Choosing moments to bound the energy of a C₁₄H₁₄ hydrocarbon with one hexagon in the Pariser–Parr–Pople model

The molecule is C₁₄H₁₄, with the SMILES C=CC(=C)c1c(C=C)cccc1C=C. Its 14 carbons, numbered in that order, have one π orbital each, and the 14 bonds are 1–2–3–4, 5–6–7–8, 9–10–11–12–13–14, 3–5, 5–12 and 6–9. The Hamiltonian is H = −t Σ hᵢⱼ + U Σ nᵢ↑nᵢ↓ + Σ Vᵢⱼ(nᵢ − 1)(nⱼ − 1), where hᵢⱼ = Σσ (c†ᵢσ cⱼσ + h.c.) hops along a bond. Here t = 2.4 eV and U = 11.26 eV. The geometry is idealized as flat, with bonds of 1.4 Å, regular rings, radial bonds from the rings and 120° angles in the chains; 1–2–3–5, 2–3–5–6, 5–6–7–8 and 5–12–13–14 are trans. The last sum has each pair of atoms once. At r Å apart, Vᵢⱼ is Ohno's form U/√(1 + (Ur/14.4)²) rounded to 0.01 eV, which at the shortest distances gives 7.59 eV at 1.40 Å, 5.25 eV at 2.425 Å and 4.68 eV at 2.80 Å.

E₀ is the lowest energy of this finite lattice model with 14 π electrons. Which of 11 families of constraints raise a lower bound on it most cheaply?

Bounds are rounded outwards (lower ones down, upper ones up). Unless stated otherwise, gaps and percentages come from the printed numbers.

The Hückel levels are ±5.683, ±4.129, ±3.883, ±2.934, ±2.023, ±1.483 and ±1.143 eV, so 14 free electrons close a shell below a gap of 2.286 eV, at a total of −42.56 eV. With the interaction, the best determinant found, which breaks spin symmetry with |n↑ − n↓| up to 0.14, gives E₀ ≤ −28.3579 eV, and a matrix-product state of bond dimension 200 gives E₀ ≤ −30.5478 eV. Their difference, 2.1899 eV, serves as the correlation energy.

A ground state makes the matrix ⟨A†B⟩ positive semidefinite for A, B in any list of operators, and has ⟨A†(Σnᵢ − 14)⟩ = 0, so the least ⟨H⟩ under these conditions is a lower bound. The first list has 1, cᵢσ, nᵢ, nᵢ↑nᵢ↓, cᵢ↑cᵢ↓, the spins Sᵢ and their adjoints. Averaging over spin rotations and particle–hole conjugation leaves 427 unknown moments, and the bound is −42.5592 eV, which up to rounding is no better than dropping the interaction. No state has the optimal moments found. They make atom 2 empty, single and double with probabilities p₀ = 0.000, p₁ = 1.000 and p₂ = 0.000, for which Cauchy–Schwarz limits √(⟨h₁₂⟩² + ⟨h₂₃⟩²) to √(8p₁)(√p₀ + √p₂) = 0.00, yet they have √(1.816² + 0.819²) = 1.99.

At atom 3 the equations of motion are
  [c₃↑, H] = −2.4c₂↑ − 2.4c₄↑ − 2.4c₅↑ + 11.26n₃↓c₃↑ + φc₃↑,
  [n₃↓c₃↑, H] = 11.26n₃↓c₃↑ + φn₃↓c₃↑ − 2.4(n₃↓c₂↑ − S⁻₃c₂↓ + c†₂↓c₃↑c₃↓) − 2.4(n₃↓c₄↑ − S⁻₃c₄↓ + c†₄↓c₃↑c₃↓) − 2.4(n₃↓c₅↑ − S⁻₃c₅↓ + c†₅↓c₃↑c₃↓),
where φ = 7.59(n₂ − 1) + 7.59(n₄ − 1) + 7.59(n₅ − 1) + 5.25(n₁ − 1) + … is the potential of the other atoms.
They suggest some of these 11 candidates, each taken together with adjoints, spin-rotated images and i ↔ j:
- Hubbard operators: nᵢ↓cᵢ↑ on the 14 atoms
- hops: Σσ c†ᵢσ cⱼσ on the 14 bonds
- triplet pairs: cᵢ↑cⱼ↑ on the 14 bonds
- spin-dressed electrons: Sᶻᵢcⱼ↑ + S⁻ᵢcⱼ↓ on the 14 bonds
- charge-dressed electrons: nᵢcⱼ↑ on the 14 bonds
- pair-dressed holes: c†ⱼ↓cᵢ↑cᵢ↓ on the 14 bonds
- spin-3/2 operators: S⁺ᵢcⱼ↓ on the 14 bonds
- distant spin dressings: Sᶻᵢcₖ↑ + S⁻ᵢcₖ↓ on the 18 pairs i, k two bonds apart
- distant charge dressings: nᵢcₖ↑ on the 18 pairs i, k two bonds apart
- three-site density matrices: ρ ⪰ 0 on the 18 connected triples
- stationarity conditions: ⟨[H, A†B]⟩ = 0, true of any eigenstate, for A and B of the form cᵢ↑ or nᵢ↓cᵢ↑

Each round tries every candidate left. The table gives the share of the remaining gap that it closes, and in brackets the moments that it adds. Of those that close at least 2% and a third of the round's largest share, the best per added moment is kept. A row ends when its family is kept, and too large means over 3500 moments. Nothing tried in round 6 reaches 2%, so we stop there. Figures for sets whose bounds aren't printed use unrounded values.

candidate | round 1 | round 2 | round 3 | round 4 | round 5 | round 6
Hubbard operators | 56% (133)
hops | 49% (350) | 30% (350) | 18% (350)
triplet pairs | 0% (91) | 0% (91) | 0% (91) | 4% (73) | 0% (73) | 0% (73)
spin-dressed electrons | 0% (346) | 5% (500) | 17% (792) | 38% (774) | 39% (702)
charge-dressed electrons | 46% (346) | 53% (500)
pair-dressed holes | 36% (314) | 1% (482) | 16% (792) | 24% (774) | 14% (702) | too large
spin-3/2 operators | 0% (214) | 0% (200) | 0% (200) | 8% (182) | 1% (146) | 0.1% (146)
distant spin dressings | 0% (495) | 4% (711) | 7% (1131) | 14% (1131) | 21% (1059) | too large
distant charge dressings | 0% (495) | 32% (711) | 35% (1071) | 30% (1035) | 23% (1035) | too large
three-site density matrices | 62% (662) | 36% (612) | 7% (522) | 46% (450)
stationarity conditions | 0% (182) | 0% (182) | 0% (182) | 0% (182) | 0% (182) | 0% (182)

round | added | moments | largest block | seconds for the kept set | E₀ ≥ | gap/correlation energy
1 | Hubbard operators | 560 | 28 | 0.2 | −35.8392 | 242%
2 | charge-dressed electrons | 1060 | 56 | 1.0 | −33.0255 | 113%
3 | hops | 1410 | 56 | 2.0 | −32.5801 | 93%
4 | three-site density matrices | 1860 | 56 | 8.0 | −31.6554 | 51%
5 | spin-dressed electrons | 2562 | 84 | 16 | −31.2261 | 31%

The distant charge dressings work together with the Hubbard operators: they raise the bound by under 0.001 eV in round 1, but by 1.688 eV in round 2. Once the charge-dressed electrons are in, the gain from three-site density matrices falls from 1.925 eV to 0.169 eV. Leaving one family out of the final set multiplies its gap by 1.27 (Hubbard operators), 1.35 (charge-dressed electrons), 2.9 (hops), 1.85 (three-site density matrices) and 1.63 (spin-dressed electrons).

Here are some uncertified moments of the optima found, beside the trial state's. Spin correlations are left out where the energy needn't fix them yet.

moment | round 1 | round 2 | round 5 | trial state
⟨n₁↑n₁↓⟩ | 0.152 | 0.148 | 0.157 | 0.159
⟨n₂↑n₂↓⟩ | 0.195 | 0.183 | 0.180 | 0.181
⟨n₃↑n₃↓⟩ | 0.219 | 0.198 | 0.198 | 0.196
⟨n₄↑n₄↓⟩ | 0.124 | 0.131 | 0.146 | 0.156
⟨n₅↑n₅↓⟩ | 0.207 | 0.195 | 0.204 | 0.207
⟨n₆↑n₆↓⟩ | 0.223 | 0.199 | 0.206 | 0.210
⟨n₇↑n₇↓⟩ | 0.188 | 0.182 | 0.181 | 0.180
⟨h₁₂⟩ | 1.691 | 1.689 | 1.713 | 1.732
⟨h₂₃⟩ | 0.885 | 0.813 | 0.750 | 0.715
⟨h₃₄⟩ | 1.469 | 1.500 | 1.530 | 1.614
⟨h₃₅⟩ | 0.861 | 0.817 | 0.779 | 0.661
⟨h₅₆⟩ | 1.086 | 1.093 | 1.117 | 1.152
⟨h₅,₁₂⟩ | 1.085 | 1.097 | 1.112 | 1.138
⟨h₆₇⟩ | 0.894 | 0.839 | 0.759 | 0.681
⟨S₁·S₂⟩ | – | – | −0.434 | −0.439
⟨S₂·S₃⟩ | – | – | −0.089 | −0.080
⟨S₃·S₄⟩ | – | – | −0.357 | −0.384
⟨S₃·S₅⟩ | – | – | −0.093 | −0.063
⟨S₅·S₆⟩ | – | – | −0.177 | −0.180
⟨S₅·S₁₂⟩ | – | – | −0.176 | −0.176

With the multipliers checked in interval arithmetic, the families kept give −31.2261 ≤ E₀ ≤ −30.5478 eV. For the plain Hubbard model on the same graph, in units of t, here is the bracket with the first list and Hubbard operators, and the share of it that one more family closes.

model | Hubbard, U = 1t | Hubbard, U = 2t | Hubbard, U = 4t
E₀ ≤ | −14.506 | −11.870 | −8.133
E₀ ≥ | −14.678 | −12.384 | −9.267
hops | 0% | 0% | 0%
triplet pairs | 0% | 0% | 0%
spin-dressed electrons | 53% | 57% | 54%
charge-dressed electrons | 25% | 22% | 20%
pair-dressed holes | 13% | 11% | 8%
spin-3/2 operators | 0% | 0% | 0%
distant spin dressings | 30% | 31% | 26%
distant charge dressings | 12% | 9% | 4%
three-site density matrices | 16% | 23% | 28%
stationarity conditions | 0% | 0% | 0%